Lowest level of a quantum-well structure with 350 meV barriers

In this cross-section the outer rectangles reach to infinity. The inner columns are 8, 6 and 5 nm wide, and the inner rows, from the top, 8 and 4 nm high.

  1   [2]   3   [4]   5
  6   [7]  [8]  [9] [10]
[11] [12] [13] [14] [15]
 16   17   18  [19]  20

Brackets mark the well material, with V = 0 and effective mass m = 0.067. Elsewhere V = 350 meV and m = 0.1. Bound the lowest level E of −∇·c∇ + V in the plane, where c = (38.1/m) meV·nm², and its binding energy below the continuum of the quantum wells. Then bound the probabilities of some well-occupied rectangles.

Bounds, including those on the binding energy and probabilities, are rounded outwards (lower ones down, upper ones up). Gaps, binding energies and the probabilities' ranges come from the printed bounds.

In meV and nm, c = 568.7 in the well and 381.0 outside. Motion along any one column or row costs at least that line's one-dimensional lowest level ε.

line | well widths | ε ≥
column 1, 6, 11, 16 | 4 nm | 110
column 2, 7, 12, 17 | unbounded | 0
column 3, 8, 13, 18 | 12 nm | 24.5
column 4, 9, 14, 19 | unbounded | 0
column 5, 10, 15, 20 | 12 nm | 24.5
row 1, 2, 3, 4, 5 | 8 nm and 5 nm | 45.3
row 6, 7, 8, 9, 10 | unbounded | 0
row 11, 12, 13, 14, 15 | unbounded | 0
row 16, 17, 18, 19, 20 | 5 nm | 84.8

The outermost lines put the continuum's edge between 24.5621 and 24.5622. With ε as the potential along the other axis, and the smaller c throughout, the adiabatic bound is E ≥ 14.8 by columns and 12.6 by rows. Hard walls around a 12 nm strip give E ≤ 568.7×π²/144 ≤ 39.0, too high to show binding.

Hersch's method gives each shared border its own number p, and adds p∫ψ² over that border to the energy on one side and −p∫ψ² on the other, which changes nothing in total. Each rectangle then separates into intervals with these Robin coefficients at their ends (c∂ψ/∂n + pψ = 0), and E is at least the lowest rectangle's level. The table gives each interval's two coefficients and its ground state, with rounded constants and coordinates measured within the rectangle, and adds up the exact levels, each rounded down.

rectangle | x ends: ground state | y ends: ground state | level ≥
1 | (open, −352): exp(0.924x) | (−14, open): exp(−0.0367y) | 350 − 325.3 − 0.6 = 24.1
2 | (352, 206): sin(0.264x + 0.40) | (−96, open): exp(−0.169y) | 39.5 − 16.3 = 23.2
3 | (−206, −216): cosh(0.590x − 1.6) | (−272, open): exp(−0.714y) | 350 − 132.5 − 194.2 = 23.3
4 | (216, 124): cos(0.304x − 0.90) | (−128, open): exp(−0.225y) | 52.4 − 28.9 = 23.5
5 | (−124, open): exp(−0.325x) | (−330, open): exp(−0.866y) | 350 − 40.4 − 285.9 = 23.7
6 | (open, −342): exp(0.898x) | (−82, 14): cosh(0.224(8−y) + 0.17) | 350 − 307.0 − 19.2 = 23.8
7 | (342, −30): sin(0.120x + 0.20) | (52, 96): cos(0.164y − 0.51) | 8.1 + 15.2 = 23.3
8 | (30, −20): sin(0.0322x + 0.55) | (50, 272): sin(0.199(8−y) + 0.39) | 0.5 + 22.5 = 23.0
9 | (20, 22): cos(0.120x − 0.29) | (34, 128): cos(0.162y − 0.35) | 8.1 + 14.9 = 23.0
10 | (−22, open): exp(−0.0387x) | (50, 330): sin(0.205(8−y) + 0.34) | −0.9 + 23.8 = 22.9
11 | (open, −164): exp(0.288x) | (328, 82): sin(0.353y + 0.55) | −47.3 + 70.6 = 23.3
12 | (164, −56): sinh(0.0557x + 0.20) | (362, −52): sin(0.210y + 0.32) | −1.8 + 25.1 = 23.3
13 | (56, −30): sin(0.0471x + 0.45) | (294, −50): sin(0.197y + 0.36) | 1.2 + 22.0 = 23.2
14 | (30, 26): cos(0.137x − 0.37) | (124, −34): cos(0.148y − 0.98) | 10.7 + 12.4 = 23.1
15 | (−26, open): exp(−0.0457x) | (330, −50): sin(0.207y + 0.34) | −1.2 + 24.2 = 23.0
16 | (open, −126): exp(0.331x) | (open, −328): exp(0.861y) | 350 − 41.7 − 282.4 = 25.9
17 | (126, 72): sin(0.215x + 0.58) | (open, −362): exp(0.950y) | 350 + 17.5 − 344.0 = 23.5
18 | (−72, −192): cosh(0.509x − 0.39) | (open, −294): exp(0.772y) | 350 − 98.7 − 226.9 = 24.4
19 | (192, 124): cos(0.297x − 0.85) | (open, −124): exp(0.218y) | 50.0 − 27.1 = 22.9
20 | (−124, open): exp(−0.325x) | (open, −330): exp(0.866y) | 350 − 40.4 − 285.9 = 23.7

Hence E ≥ 22.9, set by rectangles 10 and 19. Subdividing tightens this. Each row below uses the optimal p on its grid for the lower bound, and Rayleigh–Ritz with piecewise biquadratic functions for the upper one. Those end in exponential tails.

parts per inner side | per open side | numbers p | lower | upper | gap/binding | time
1 | 1 | 31 | 23.11 | 28.44 | 979% | 6 ms
2 | 2 | 142 | 23.81 | 24.26 | 83% | 20 ms
4 | 4 | 604 | 23.957 | 24.035 | 14% | 50 ms
8 | 8 | 2488 | 24.000 | 24.019 | 3.5% | 0.3 s
16 | 17 | 10676 | 24.0132 | 24.0177 | 0.83% | 1.7 s

It binds by 0.5444 to 0.5490 meV (the table divides by the first), where the adiabatic bound allows 9.8 and the certificate 1.7.

Add a potential ±v where the ground state has probability P. As a trial state it gives E(±v) ≤ E ± vP, so with E ≤ 24.0177, Hersch's lower bounds on E(+v) and E(−v) confine P.

place | v | E(+v) ≥ | E(−v) ≥ | proved range of P | best trial state
10 | 0.5 | 24.2070 | 23.7785 | 37.8% to 47.9% | 43.1%
15 | 2 | 24.2681 | 23.7003 | 12.5% to 15.9% | 14.2%
9 | 1 | 24.1277 | 23.8637 | 11.0% to 15.4% | 13.1%
8 | 1 | 24.1058 | 23.8855 | 8.8% to 13.3% | 10.9%
the barrier | 5 | 24.0715 | 23.9292 | 1.0% to 1.8% | 1.4%